Anisotropic two-photon Rabi model: lowest level of a sector

A doublet (σz = ±1, σ₊ = σ₋† = |↑⟩⟨↓|) couples to an untruncated oscillator a. In units of a's quantum,
H = a†a + 2.5σz + 0.25(a²σ₊ + a†²σ₋) + 0.6(a†²σ₊ + a²σ₋).
Enclose the lowest energy E among the states that H connects to |0,↓⟩ (no quanta).

Bounds are rounded outwards (lower ones down, upper ones up). Gaps, misses and percentage errors come from the printed numbers.

a²σ₊ annihilates |0,↓⟩, and a†²σ₊ and a†²σ₋ alternately generate |0,↓⟩, |2,↑⟩, |4,↓⟩, |6,↑⟩, |8,↓⟩, …. In this chain d(n) = ⟨n|H|n⟩ and β(n) = ⟨n−1|H|n⟩², counting sites from 0.
|4j,↓⟩: d(2j) = 4j − 2.5, β(2j) = 0.0625(4j)(4j−1).
|4j+2,↑⟩: d(2j+1) = (4j+2) + 2.5 = 4j + 4.5, β(2j+1) = 0.36(4j+2)(4j+1).
Thus d = −2.5, 4.5, 1.5, 8.5, 5.5, 12.5, 9.5, 16.5, … and β = 0, 0.72, 0.75, 10.8, 3.5, 32.4, 8.25, 65.52, ….

For any weight q > 0, a link can lower the energy by at most qψ(n)² + (β/q)ψ(n−1)², by a completed square. So H ≥ diag R, with R(n) = d(n) − q(n) − β(n+1)/q(n+1) and q(0) = 0. The weights q(2j) = 0.5(4j) and q(2j+1) = 0.8(4j+2) give
R(2j) = 4j − 2.5 − 0.5(4j) − 0.45(4j+1) = 0.2j − 2.95,
R(2j+1) = 4j + 4.5 − 0.8(4j+2) − 0.125(4j+3) = 0.3j + 2.525.
So R = −2.95, 2.525, −2.75, 2.825, −2.55, … and E ≥ R(0) = −2.95.

Now keep sites 0 to 3 exact. For the tail, q(2j) = 0.25(4j) and q(2j+1) = 0.64(4j+2) give
R(2j) = 4j − 2.5 − 0.25(4j) − 0.5625(4j+1) = 0.75j − 3.0625,
R(2j+1) = 4j + 4.5 − 0.64(4j+2) − 0.25(4j+3) = 0.44j + 2.47.
Beyond site 3, R(n) ≥ R(4) = −1.5625 ≥ x = −2.6052, so there the pivots of H − x, eliminated inwards by p(n) = d(n) − x − β(n+1)/p(n+1), are at least q(n). From q(4) = 2, rounding down:
p(3): 11.1052 − 3.5/2 → 9.3552
p(2): 4.1052 − 10.8/9.3552 → 2.9507
p(1): 7.1052 − 0.75/2.9507 → 6.851
p(0): 0.1052 − 0.72/6.851 → 0.0001
All are positive, so E ≥ −2.6052. The state ψ = (100, −12, 3, −1) has Σψ² = 10154 and Σdψ² = −25000 + 648 + 13.5 + 8.5 = −24330, and the links subtract 2(1200√0.72 + 36√0.75 + 3√10.8) ≥ 2118.5, so ⟨H⟩ ≤ (−24330 − 2118.5)/10154 ≤ −2.6047.

The coupling lowers the level by S = d(0) − E ≈ 0.105. Each row is a separate certificate, whose pivots keep more digits than the worked ones.
last site kept | lower (pivots) | upper (chain cut there) | gap/S | time
1 | −2.614 | −2.601 | 0.12 | 6 ms
2 | −2.6103 | −2.6040 | 0.060 | 4 ms
3 | −2.60510 | −2.60487 | 0.0022 | 3 ms
5 | −2.6049427 | −2.6049366 | 5.8e-5 | 3 ms
6 | −2.6049401 | −2.6049378 | 2.2e-5 | 4 ms
8 | −2.604938498 | −2.604938429 | 6.6e-7 | 4 ms

The bound −2.95 misses by 329% of S, of which 24% is ⟨R⟩ − R(0) and 76% the dropped squares. Uncertified, ⟨a†a⟩ ≈ 0.0357 and ⟨σz⟩ ≈ −0.970.

Second-order perturbation theory about site 0 gives −2.5 − 0.72/7 ≈ −2.60286, which is too high by 2.0% of S. Fourth order adds (0.72/7²)(0.72/7 − 0.75/4) ≈ −0.00124, and the sum, −2.60410, is too high by 0.80% of S. Without the odd links (rotating-wave approximation) the lowest level is the unpaired |0,↓⟩, at −2.5, which is too high by 100% of S.